Enclosing the natural occupation numbers of formaldehyde oxide

Formaldehyde oxide, H₂COO, has a symmetric H₂C–O unit in the yz plane, with z pointing from C to O, and O′ turned about z by τ from the +y side. It has C–H = 1.09 Å, C–O = 1.26 Å, O–O′ = 1.32 Å, ∠HCO = 117°, ∠COO′ = 120° and τ = 0°. Ĥ is the Coulomb Hamiltonian of 14 electrons (10 more are frozen) in 10 orbitals: 6a′² 7a′² 8a′² 1a″² 9a′² 10a′² 2a″² of Hartree–Fock (RHF) in cc-pVDZ, and the lowest 3 of the 5 virtual combinations closest to the STO-3G space. Its rounded integrals define a finite-basis problem, not the continuum one. Energies are in mEh, with totals counted from E(RHF) = −188.565 Eh. The Fock levels are 6a′ −912 (38% on C), 7a′ −767 (38% on O), 8a′ −711 (30% on O′), 1a″ −670 (65% on O), 9a′ −577 (37% on O), 10a′ −408 (89% on O′), 2a″ −375 (76% on O′), 3a″ 139 (62% on C), 11a′ 467 (50% on O′) and 12a′ 499 (55% on H). Percentages are uncertified weights of orbitals on sets of like atoms and, below, of vectors in excitations i → a of the RHF determinant (only the largest are listed).

ψ is the lowest of 2528 ¹A′ states (in Cs), and n₁ ≥ … ≥ n₁₀ are the eigenvalues of its spin-summed one-electron density matrix. Given sharp floors L under its energy and β under the next level, bound them from the energies E and occupations of trial states φ: configuration interaction truncated by excitation rank. Bounds are rounded outwards. Widths are taken from the printed bounds; other table entries, intermediate steps and diagnostics use unrounded values.

As an exception, sums of occupations come from their rounded bounds. The margin (±) from Weyl's inequality is rounded up.

The second ¹A′ level (72% 2a″ → 3a″), rounded down, is β = 155. A verified Cholesky factorization of Ĥ − β plus a rank-one term proves that only ψ lies below it (this step needs the whole matrix, and is not timed below). A converged Temple bound gives L ≈ −81.095. By Eckart, the angle between φ and ψ has sin²θ ≤ (E − L)/(β − L). Half of any orbital's occupation is a probability, sin²α, and no measurement separates two states by more than their angle, so α moves by at most θ. By min–max this holds for each n_k.

CISD lies 5.3843 above L, so θ ≤ arcsin √(5.3843/236.095) ≈ 0.1516. Its n₈ = 0.1025 has α = 0.2283, so ψ's lies between 2 sin²(0.2283 − θ) and 2 sin²(0.2283 + θ), in [0.011, 0.276]. Its n₇ = 1.9118 has α = 1.3593, so ψ's lies between 2 sin²(1.3593 − θ) and 2 sin²(1.3593 + θ), in [1.747, 1.993]. Weyl's inequality with the trace distance gives only n₈ = 0.1025 ± 0.303, which does not even prove it positive. The last column divides by the uncertified true n₈ = 0.127.
φ | dimension | ms to find φ | E − L | θ ≤ | true θ (uncertified) | n₇ of φ | of ψ | n₈ of φ | of ψ | width/n₈
RHF | 1 | <0.1 | 81.1 | 0.627 | 0.32 | 2 | [1.313, 2] | 0 | [0, 0.687] | 5.4
CISD | 136 | 3 | 5.38 | 0.152 | 0.064 | 1.9118 | [1.747, 1.993] | 0.1025 | [0.011, 0.276] | 2.1
CISDT | 604 | 55 | 1.98 | 0.0918 | 0.030 | 1.8984 | [1.803, 1.964] | 0.1202 | [0.048, 0.222] | 1.4
CISDTQ | 1528 | 1700 | 0.0545 | 0.0152 | 0.0040 | 1.8920 | [1.877, 1.906] | 0.1271 | [0.112, 0.143] | 0.24
CISDTQ5 | 2268 | 6700 | 0.00671 | 0.00534 | 0.0013 | 1.8918 | [1.8868, 1.8966] | 0.1274 | [0.122, 0.133] | 0.087

With CISDTQ5's θ ≤ 0.00534:
occupation | φ's natural orbital | in φ | α | in ψ
n₁ | 48% 7a′ | 1.9991 | 1.5492 | [1.99854, 1.99948]
n₂ | 88% 10a′ | 1.9979 | 1.5388 | [1.9972, 1.9986]
n₃ | 36% 9a′ | 1.9929 | 1.5113 | [1.9916, 1.9942]
n₄ | 75% 6a′ | 1.9887 | 1.4956 | [1.9870, 1.9903]
n₅ | 74% 1a″ | 1.9822 | 1.4762 | [1.9800, 1.9842]
n₆ | 54% 9a′ | 1.9754 | 1.4597 | [1.9729, 1.9777]
n₇ | 74% 2a″ | 1.8918 | 1.3360 | [1.8868, 1.8966]
n₈ | 99% 3a″ | 0.1274 | 0.2551 | [0.122, 0.133]
n₉ | 93% 11a′ | 0.0295 | 0.1218 | [0.0270, 0.0322]
n₁₀ | 93% 12a′ | 0.0151 | 0.0871 | [0.0133, 0.0171]

The weak occupations, from n₈ on, add up to [0.162, 0.183], while 14 less the others gives [0.158, 0.186]. Between 0.02 and 1.98, a common rule for choosing active orbitals, lie n₆ to n₉, and n₅ remains undecided. Lowering L by 0.1 would widen n₈ to [0.107, 0.149], by 1 to [0.071, 0.199] and by 10 to [0.005, 0.392].

Varying C–O, with new orbitals, CISDTQ5 gives:
C–O | E − L | β − L | θ ≤ | n₇ of φ | of ψ | n₈ of φ | of ψ
1.10 Å | 0.00546 | 283 | 0.00440 | 1.9432 (1a″) | [1.9402, 1.9461] | 0.0697 (3a″) | [0.0665, 0.0730]
1.26 Å | 0.00671 | 236 | 0.00534 | 1.8918 (2a″) | [1.8868, 1.8966] | 0.1274 (3a″) | [0.122, 0.133]
1.50 Å | 0.0157 | 207 | 0.00872 | 1.8166 (2a″) | [1.806, 1.827] | 0.2028 (3a″) | [0.192, 0.214]
1.70 Å | 0.0551 | 172 | 0.0179 | 1.7441 (2a″) | [1.719, 1.768] | 0.2778 (3a″) | [0.253, 0.304]
2.00 Å | 0.255 | 130 | 0.0445 | 1.5987 (2a″) | [1.525, 1.668] | 0.4397 (3a″) | [0.368, 0.516]

So n₈ rises at each step from 1.10 Å to 2.00 Å.